Casimir bounds for a Heisenberg magnet on a graph of six sites and eight bonds

Site i has spin sᵢ and spin vector Sᵢ (ħ = 1). Enclose the lowest eigenvalue E₀ of
  (a) H = 5S₁·S₂ + 2S₂·S₃ + 3S₂·S₄ + 2S₃·S₄ + 3S₃·S₅ + 5S₄·S₅ + 2S₄·S₆ + 3S₅·S₆, with all spins 1/2
  (b) H = S₁·S₂ + S₂·S₃ + S₂·S₄ + S₃·S₄ + S₃·S₅ + S₄·S₅ + S₄·S₆ + S₅·S₆, with all spins 1/2

Bounds are rounded outwards (lower ones down, upper ones up). Percentages come from the rounded numbers as printed.

(a) Giving each term its own lowest eigenvalue, E₀ ≥ −75/4. Larger blocks can do better, and the addition of angular momenta solves some of them.

If the spins of two groups of sites add up to p ≥ q, the scalar product of their spin vectors is at least −q(p + 1). Allowing stars (a site with some of its neighbours), write H as the sum of the left sides in
  3S₁·S₂ ≥ −3·(1/2)·(3/2) = −9/4
  S₂·(S₁ + S₃) ≥ −(1/2)·2 = −1
  S₂·(S₁ + S₃ + S₄) ≥ −(1/2)·(5/2) = −5/4
  2S₄·(S₂ + S₃ + S₅ + S₆) ≥ −2·(1/2)·3 = −3
  3S₅·(S₃ + S₄ + S₆) ≥ −3·(1/2)·(5/2) = −15/4
The shared terms add up: 3 + 1 + 1 = 5 for S₁·S₂; 1 + 1 = 2 for S₂·S₃; 1 + 2 = 3 for S₂·S₄; 2 + 3 = 5 for S₄·S₅. So E₀ ≥ −45/4 = −11.25.

Over all pairs of a group with total spin S, Σ Sᵢ·Sⱼ = [S(S+1) − Σ sᵢ(sᵢ+1)]/2. Allowing fully connected groups, write H as the sum of the left sides in
  2S₁·S₂ ≥ −2·(1/2)·(3/2) = −3/2
  S₂·(S₁ + S₄) ≥ −1
  2S₂·(S₁ + S₃ + S₄) ≥ −2·(1/2)·(5/2) = −5/2
  S₅·(S₃ + S₄ + S₆) ≥ −5/4
  2[S₃·S₄ + S₃·S₅ + S₄·S₅] ≥ 2(3/4 − 3·(3/4))/2 = −3/2
  2[S₄·S₅ + S₄·S₆ + S₅·S₆] ≥ −3/2
Here 2 + 1 + 2 = 5 for S₁·S₂; 1 + 2 = 3 for S₂·S₄, S₃·S₅, S₅·S₆; 1 + 2 + 2 = 5 for S₄·S₅. So E₀ ≥ −37/4 = −9.25. Allowing bipartite blocks (two groups with every bond between them) gains nothing.

For an upper bound, take 4a − 2b − c, where a = (1,2)(3,5)(4,6), b = (1,6)(2,3)(4,5), c = (1,5)(2,6)(3,4) are products of singlets (↑↓ − ↓↑)/√2. Between two of them, Sᵢ·Sⱼ is −3/4 or 3/4 times the overlap if their bonds link i to j in an odd or even number of steps, and otherwise 0. So
  ⟨a|H|a⟩ = (3/4)(−5 − 3 − 2) = −15/2
  ⟨a|b⟩ = −1/4, ⟨a|H|b⟩ = (−3/16)(−5 − 2 − 3 + 2 − 3 − 5 − 2 + 3) = 45/16
  ⟨a|c⟩ = 1/4, ⟨a|H|c⟩ = (3/16)(−5 − 2 + 3 − 2 − 3 + 5 − 2 − 3) = −27/16
  ⟨b|H|b⟩ = (3/4)(−2 − 5) = −21/4
  ⟨b|c⟩ = −1/4, ⟨b|H|c⟩ = (−3/16)(5 − 2 + 3 − 2 + 3 − 5 − 2 + 3) = −9/16
  ⟨c|H|c⟩ = (3/4)(−2) = −3/2
and ⟨H⟩ = [16·(−15/2) − 16·(45/16) − 8·(−27/16) + 4·(−21/4) + 4·(−9/16) − 3/2]/[16 − 16·(−1/4) − 8·(1/4) + 4 + 4·(−1/4) + 1] = −705/88 ≤ −8.0113.

Hence −9.25 ≤ E₀ ≤ −8.0113, a gap of 15% of the trial energy's depth below the spectrum's mean (at 0). Numerically (uncertified) E₀ ≈ −8.2247, so the lower bound has 83% of the slack.

(b) Term by term, E₀ ≥ −6.

Allowing stars, write H as the sum of the left sides in
  (1/2)S₁·S₂ ≥ −(1/2)·(1/2)·(3/2) = −3/8
  (1/2)S₂·(S₁ + S₃ + S₄) ≥ −(1/2)·(1/2)·(5/2) = −5/8
  (1/2)S₃·(S₂ + S₄ + S₅) ≥ −5/8
  (1/2)S₄·(S₂ + S₃ + S₅ + S₆) ≥ −(1/2)·(1/2)·3 = −3/4
  (1/2)S₅·(S₃ + S₄ + S₆) ≥ −5/8
  (1/2)S₆·(S₄ + S₅) ≥ −(1/2)·(1/2)·2 = −1/2
Here 1/2 + 1/2 = 1 for S₁·S₂, S₂·S₃, S₂·S₄, S₃·S₄, S₃·S₅, S₄·S₅, S₄·S₆, S₅·S₆. So E₀ ≥ −7/2 = −3.5.

Allowing fully connected groups, write H as the sum of the left sides in
  (1/3)S₁·S₂ ≥ −(1/3)·(1/2)·(3/2) = −1/4
  (2/3)S₂·(S₁ + S₃ + S₄) ≥ −(2/3)·(1/2)·(5/2) = −5/6
  (1/3)S₃·(S₂ + S₄ + S₅) ≥ −(1/3)·(1/2)·(5/2) = −5/12
  (1/3)S₄·(S₂ + S₃ + S₆) ≥ −5/12
  (1/3)S₅·(S₃ + S₆) ≥ −(1/3)·(1/2)·2 = −1/3
  (1/3)[S₃·S₄ + S₃·S₅ + S₄·S₅] ≥ (1/3)(3/4 − 3·(3/4))/2 = −1/4
  (2/3)[S₄·S₅ + S₄·S₆ + S₅·S₆] ≥ (2/3)(3/4 − 3·(3/4))/2 = −1/2
Here 1/3 + 2/3 = 1 for S₁·S₂, S₄·S₆, S₅·S₆, S₄·S₅; 2/3 + 1/3 = 1 for S₂·S₃, S₂·S₄; 1/3 + 1/3 + 1/3 = 1 for S₃·S₄, S₃·S₅. So E₀ ≥ −3. Allowing bipartite blocks gains nothing.

For an upper bound, take 3a + 3b − c, where a = (1,2)(3,4)(5,6), b = (1,2)(3,5)(4,6), c = (1,6)(2,3)(4,5). So
  ⟨a|H|a⟩ = (3/4)(−1 − 1 − 1) = −9/4
  ⟨a|b⟩ = 1/2, ⟨a|H|b⟩ = (3/8)(−1 − 1 − 1 + 1 − 1 − 1) = −3/2
  ⟨a|c⟩ = 1/4, ⟨a|H|c⟩ = (3/16)(−1 − 1 + 1 − 1 + 1 − 1 + 1 − 1) = −3/8
  ⟨b|H|b⟩ = (3/4)(−1 − 1 − 1) = −9/4
  ⟨b|c⟩ = −1/4, ⟨b|H|c⟩ = (−3/16)(−1 − 1 − 1 + 1 − 1 − 1 − 1 + 1) = 3/4
  ⟨c|H|c⟩ = (3/4)(−1 − 1) = −3/2
and ⟨H⟩ = [9·(−9/4) + 18·(−3/2) − 6·(−3/8) + 9·(−9/4) − 6·(3/4) − 3/2]/[9 + 18·(1/2) − 6·(1/4) + 9 − 6·(−1/4) + 1] = −285/112 ≤ −2.5446.

Hence −3 ≤ E₀ ≤ −2.5446, a gap of 18% of the trial energy's depth below the spectrum's mean (at 0). Numerically E₀ ≈ −2.5781, so the lower bound has 93% of the slack.